Temple and Lehmann bounds for a sum of two powers in the g wave

In the continuum in three dimensions, H = −∇² + V(r) (ħ = 1, mass ½), with V(r) = r^(2/3) − 4/r^(2/3). Bound the lowest level E with ℓ = 4, using N-term polynomials in r times r⁵ e^(−1.25r) or in r² times r⁵ e^(−0.125r²) as reduced radial functions. Errors are relative to the kinetic energy.

Bounds are rounded outwards (lower ones down, upper ones up), and Temple's parameter ρ is rounded down. Errors and the gap come from the printed numbers.

Temple's bound, E ≥ ⟨H⟩ − σ²/(ρ − ⟨H⟩) with σ² = ⟨H²⟩ − ⟨H⟩², follows from (H − E)(H − ρ) ≥ 0. It needs a ρ above ⟨H⟩ and no higher than the rest of this sector's spectrum. Interval arithmetic shows V + 20/r² ≥ 5.0005 + 0.22216064/sinh²(0.13r) − 4.652739 sech²(0.13r). That Pöschl–Teller potential, a constant plus α²s(s − 1)/sinh²(αr) − α²b(b + 1) sech²(αr) with α = 0.13, s = 4.16 and b = 16.1, adds −α²(b − s − 2n)² to that constant for n nodes. It therefore has its second level at 5.0005 − (0.13·9.94)² ≈ 3.3307, so take ρ = 3.33. For reference, node counting gives 2.61402392 < E < 2.61402393, with a kinetic energy near 1.41. The tables give the N-term Ritz upper bound, that state's variance and Temple bound, and Lehmann's lower bound. Brackets give errors from the middle of the node count's interval.

For u = r⁵ e^(−1.25r), Hu/u = 12.5/r − 4/r^(2/3) − 1.5625 + r^(2/3). ⟨1/r⟩ = 1/4 = 0.25, ⟨1/r^(2/3)⟩ ≈ 0.39244265 and ⟨r^(2/3)⟩ ≈ 2.6583068, so ⟨H⟩ ≈ 2.651036. The square is 156.25/r² − 100/r^(5/3) + 16/r^(4/3) − 39.0625/r + 12.5/r^(2/3) + 25/r^(1/3) − 5.55859375 − 3.125r^(2/3) + r^(4/3), so ⟨H²⟩ ≈ 10.850694 − 10.511857 + 2.578099 − 9.765625 + 4.905533 + 15.576016 − 5.558594 − 8.307209 + 7.353503 ≈ 7.12056 and σ² ≈ 0.09257. Temple subtracts 0.09257/0.6790 ≈ 0.1363.
With u normalized and ru added, the matrices of 1, H and H² are S ≈ [[1, 4.4], [4.4, 21.12]], H ≈ [[2.65104, 11.542], [11.542, 56.4402]] and G ≈ [[7.12056, 30.3384], [30.3384, 151.799]]. From the unrounded entries, Ritz's equation is λ² − 6.17048λ + 9.32165 ≈ 0. Lehmann's bound, the best Temple bound in the span, is the root below ρ of det(G − ρH − λ(H − ρS)), here λ² − 8.71284λ + 15.9021 ≈ 0.
N | Ritz | its σ² | its Temple bound | Lehmann
1 | 2.6511 (2.6%) | 0.0926 | 2.514 (7.1%) | 2.514 (7.1%)
2 | 2.6414 (1.9%) | 0.0514 | 2.566 (3.4%) | 2.602 (0.85%)
3 | 2.6154 (0.098%) | 0.00387 | 2.6099 (0.29%) | 2.6112 (0.20%)
4 | 2.61505 (0.073%) | 0.00512 | 2.6078 (0.44%) | 2.6123 (0.12%)
6 | 2.614036 (0.00086%) | 0.000114 | 2.61387 (0.011%) | 2.613936 (0.0062%)
8 | 2.6140254 (0.00010%) | 7.234×10⁻⁶ | 2.6140152 (0.00062%) | 2.6140178 (0.00043%)
At N = 8 (0.2 s), the Ritz state's innermost 1% of probability carries 34% of σ², and its outermost 1% carries 46%. The node count's ρ = 3.348 would take Lehmann's bound to 2.6140198 (0.00029%).

For u = r⁵ e^(−0.125r²), Hu/u = −4/r^(2/3) + 2.75 + r^(2/3) − 0.0625r². ⟨1/r^(2/3)⟩ ≈ 0.3723944308, ⟨r^(2/3)⟩ ≈ 2.745510448 and ⟨r²⟩ = 22, so ⟨H⟩ ≈ 2.63093272. The square is 16/r^(4/3) − 22/r^(2/3) − 0.4375 + 5.5r^(2/3) + 1.5r^(4/3) − 0.34375r² − 0.125r^(8/3) + 0.00390625r⁴, so ⟨H²⟩ ≈ 2.27214658 − 8.19267748 − 0.43750000 + 15.10030746 + 11.54422736 − 7.56250000 − 8.00773881 + 2.23437500 ≈ 6.9506401 and σ² ≈ 0.0288331. Temple subtracts 0.0288331/0.699067 ≈ 0.04125.
Adding r²u gives S ≈ [[1, 22], [22, 572]], H ≈ [[2.63093, 58.0273], [58.0273, 1580.17]] and G ≈ [[6.95064, 153.761], [153.761, 4433.26]]. From the unrounded entries, Ritz's equation is λ² − 6.04391λ + 8.97907 ≈ 0. Lehmann's is λ² − 6.92991λ + 11.2399 ≈ 0.
N | Ritz | its σ² | its Temple bound | Lehmann
1 | 2.631 (1.2%) | 0.0288 | 2.589 (1.8%) | 2.589 (1.8%)
2 | 2.631 (1.2%) | 0.0288 | 2.589 (1.8%) | 2.589 (1.8%)
3 | 2.61622 (0.16%) | 0.00730 | 2.6059 (0.58%) | 2.6093 (0.34%)
4 | 2.6155 (0.10%) | 0.00538 | 2.6079 (0.43%) | 2.6093 (0.34%)
6 | 2.61428 (0.018%) | 0.00147 | 2.6122 (0.13%) | 2.6126 (0.10%)
8 | 2.614088 (0.0045%) | 0.000517 | 2.61336 (0.047%) | 2.61344 (0.041%)
At N = 8 (0.1 s), the Ritz state's innermost 1% of probability carries 57% of σ², and its outermost 1% carries 7%.

With ρ = 3.33, the tables give at best 2.6140178 ≤ E ≤ 2.6140254, a gap of 0.00054%.